The head of the 3 ← 0 band of ³⁴S³⁵Cl⁻

For the ¹Σ⁺ state of ³⁴S³⁵Cl⁻, let ρ = r/(2.127 Å) > 0 be the scaled bond length and z = 1 − 1/ρ. At rotational quantum number J, in cm⁻¹,

H_J = 0.2162(−d²/dρ² + J(J + 1)/ρ²) + V, V = 224700z² − 283000z³ − 163000z⁴ − 649000z⁵ + 8100000z⁶.

The constant B = 0.2162 belongs to the reduced mass 17.231 u. V was fitted to CCSD(T)/def2-TZVPPD energies from 1.90 to 2.52 Å (rms error 2 cm⁻¹ about its unrounded minimum) and made to keep a single well outside that range; the rounded numbers define H_J.

Its eigenvalues are E(v, J), v = 0, 1, …. The R branch has lines R(J) = E(3, J + 1) − E(0, J). Find a J at which they stop rising and turn back, and prove it. All claims are about this model, not about experiment.

Bounds, including derived ones, are rounded outwards (lower ones down, upper ones up). Widths come from the rounded bounds, not all of which are printed.

An uncertified grid solution has rotational constants B₀ = 0.215477 and B₃ = 0.211087. With m = J + 1 the lines are then near 1294.73 + 0.426564m − 0.00439m², highest at J ≈ 47.6. The centrifugal term −4Dm³, with D = 0.2162²/224700 = 2.08×10⁻⁷, moves this to 46.9, and the grid's own lines peak at J = 47. A proof needs opposite signs for

R(47) − R(46) = E(3, 48) − E(3, 47) − E(0, 47) + E(0, 46),
R(48) − R(47) = E(3, 49) − E(3, 48) − E(0, 48) + E(0, 47).

Upper bounds alone decide neither. Sharp lower bounds up to v = 3 need a rough one on v = 4. Sturm's theorem gives V ≥ 168000(z − 0.002)² − 5 on z < 1. This Kratzer potential has the exact levels 168000·0.998²·(1 − g/n²) − 5, with g = 168000/0.2162 = 777058.279 and n = v + ½ + √(g + (J + ½)²). Hence E(4, 46) ≥ 2147.6 (n = 887.234688), E(4, 47) ≥ 2167.4 (n = 887.287930), E(4, 48) ≥ 2187.7 (n = 887.342302) and E(4, 49) ≥ 2208.3 (n = 887.397802).

At J = 48, the 4 functions ρ^(1003.1 + k) exp(−993ρ), k = 0, 1, 2, 3, have Ritz values θ = 725.4768, 1158.4049, 1586.8047, 2010.7891, rounded up. The residuals (H − θᵢ)φᵢ of the Ritz vectors have the Gram matrix

G ≈ [8.62744, −45.2375, 4.59541, 4.13241; −45.2375, 242.768, −78.2137, 25.9690; 4.59541, −78.2137, 617.463, −195.366; 4.13241, 25.9690, −195.366, 1202.04].

The distances to 2187.7 are d = 1462.22, 1029.30, 600.895, 176.911. Lehmann's lower bounds are the eigenvalues of the matrix form of Temple's formula,

θᵢδᵢⱼ − Gᵢⱼ/√(dᵢdⱼ) ≈ [725.4709, 0.0369, −0.0049, −0.0081; 0.0369, 1158.1690, 0.0995, −0.0609; −0.0049, 0.0995, 1585.7771, 0.5992; −0.0081, −0.0609, 0.5992, 2003.9945],

namely E(0, 48) ≥ 725.4708, E(1, 48) ≥ 1158.1690, E(2, 48) ≥ 1585.7762 and E(3, 48) ≥ 2003.9953.

The table's first two rows take their upper bounds from ρ^1003.1 to ρ^1006.1, times exp(−993ρ), and each later row adds one power at either end. Widths of enclosures are relative to 2B = 0.4324, the spacing of lines near the band's origin. Bounds that are not printed are kept to 7 decimals. Lehmann's times leave out optimizing the Kratzer potential and the exponents.

lower bounds | width of E(0, 48) | width of E(3, 48) | R(47) − R(46) | R(48) − R(47) | time
Kratzer | 8480% | 45300% | [−233, 233] | [−233, 233] | 200 ms
Lehmann, 4 functions | 1.4% | 1570% | [−7, 7] | [−7, 7] | 30 ms
Lehmann, 6 functions | 0.0047% | 1520% | [−7, 7] | [−7, 7] | 30 ms
Lehmann, 8 functions | 4.6×10⁻⁵% | 3.6% | [−0.013, 0.019] | [−0.022, 0.010] | 30 ms
Lehmann, 10 functions | 2.3×10⁻⁵% | 0.081% | [0.00244, 0.00312] | [−0.00668, −0.00594] | 40 ms
Lehmann, 12 functions | 2.3×10⁻⁵% | 0.0041% | [0.002776, 0.002812] | [−0.006312, −0.006275] | 60 ms
Lehmann, 14 functions | 2.3×10⁻⁵% | 2.3×10⁻⁵% | [0.0027937, 0.0027942] | [−0.0062940, −0.0062936] | 60 ms

Both signs are first decided with 10 functions. The last row gives

J | E(0, J) | E(3, J + 1) | R(J)
46 | [684.7100554, 684.7100555] | [1989.6886047, 1989.6886049] | [1304.9785492, 1304.9785495]
47 | [704.8782832, 704.8782833] | [2009.8596265, 2009.8596266] | [1304.9813432, 1304.9813434]
48 | [725.4718113, 725.4718114] | [2030.4468608, 2030.4468609] | [1304.9750494, 1304.9750496]

So the R branch of ³⁴S³⁵Cl⁻ turns back at J = 47, about 10.3 cm⁻¹ above the band's origin. The rigid estimate 47.6 is 1 line too late, and the corrected one, 46.9, names the right line.

Gaps and ratios use the printed bounds unless stated. Intermediate decimals and uncertified values are each rounded from full precision.